A Landau-level droplet of seven bosons at L = 43 with V₀, V₂ and V₄ repulsion: bounds from smaller clusters

Seven bosons in the plane are restricted to one Landau level, with orbitals of angular momentum 0, 1, 2, … and total angular momentum L = 43, which leaves 8,946 states. A pair of relative angular momentum m (even) has the energy V_m = 1 at m = 0, 0.5 at m = 2, 0.25 at m = 4 and 0 beyond. Bound the least interaction energy E.

Bounds are rounded outwards (lower ones down, upper ones up), the certificate's constant down, and the first term of each S(x) up. Gaps come from the printed numbers.

The energy is Σ V_m n_m, where n_m ≥ 0 is the mean number of pairs with that m, so conditions on the n_m bound it from below. The m of the 21 pairs sum to 7/2 times the part of L that isn't in the centre of mass, so Σ m n_m ≤ 7·43/2 = 150.5, a mean m ≤ 43/6. That allows n₆ = 21, so it gives only E ≥ 0.

The guiding-centre structure factor at wave number √x is a mean square. Averaged over directions, that says S(x) = 3.5 exp(x/2) + Σ n_m L_m(x) ≥ 0, with Laguerre's L_m. With the first term rounded up, that optimum has S(0.6) ≈ 4.73 + 21·(−0.543) ≈ −6.7. Imposing it at 19 points up to x = 5 gives 2.52, at n₀ ≈ 2.53, n₆ ≈ 15.34, n₁₂ ≈ 0.454, n₁₈ ≈ 0.283 and n₂₀ ≈ 2.40 (rounded afterwards). The rounded certificate is V_m ≥ 0.4753 − 0.03162 m + 0.5028 L_m(0.5) + 0.006265 L_m(0.6) + 0.0156 L_m(4) for m = 0, 2, …, 42, so E ≥ 21·0.4753 − 0.03162·150.5 − 0.5028·4.5 − 0.006265·4.73 − 0.0156·25.87 ≥ 2.52.

Clusters give another bound. Let e_k(M) be the least energy of k particles with angular momentum M. Any k of the seven have the same energy per pair as the whole, and a mean internal M ≤ 43(k − 1)/6, so the lower convex hull of e_k over all M ≤ 43 bounds that energy. Only M near the mean are listed, but the hull also takes in the others, bounded by diagonalization or by the hull for k − 1.
k = 3, mean M ≤ 43/3: for M = 10 to 19, e₃ ≥ 0.5856, 0.5833, 0.2267, 0.2267, 0.2267, 0.0532, 0.0532, 0.0532, 0, 0. The hull rests on M = 12 and 15, so E ≥ (21/3)·[(2/9)·0.2267 + (7/9)·0.0532] ≥ 0.64.
k = 4, mean M ≤ 43/2: for M = 17 to 26, e₄ ≥ 1.0911, 0.9792, 0.9094, 0.6552, 0.6552, 0.5991, 0.5991, 0.3417, 0.3417, 0.3417. The hull rests on M = 20 and 24, so E ≥ (21/6)·[(5/8)·0.6552 + (3/8)·0.3417] ≥ 1.88.

From above, the best single configuration, in the orbitals 0² 3¹ 10⁴ (exponents are occupations), has n₀, n₂, …, n₁₄ ≈ 2.85, 3.92, 3.97, 3.88, 1.93, 0.57, 1.42, 0.39 and, from all its unrounded n_m, E ≤ 5.81. Diagonalization gives 1.50, 2.96, 2.66, 5.18, 2.92, 1.52, 1.29, 1.11 and E ≤ 3.65.
bound | largest matrix | E ≥ | gap/3.65 | time
pairs | 1 | 0.00 | 100% | –
pairs and S(x) | 1 | 2.52 | 31% | 40 ms
k = 3 | 40 | 0.64 | 82% | 10 ms
k = 4 | 249 | 1.88 | 48% | 50 ms

For L = 40 to 45, the best of these methods, rerun at each L, put E in [2.86, 3.99], [2.74, 3.93], [2.63, 3.70], [2.52, 3.65], [2.41, 3.55], [2.30, 3.45].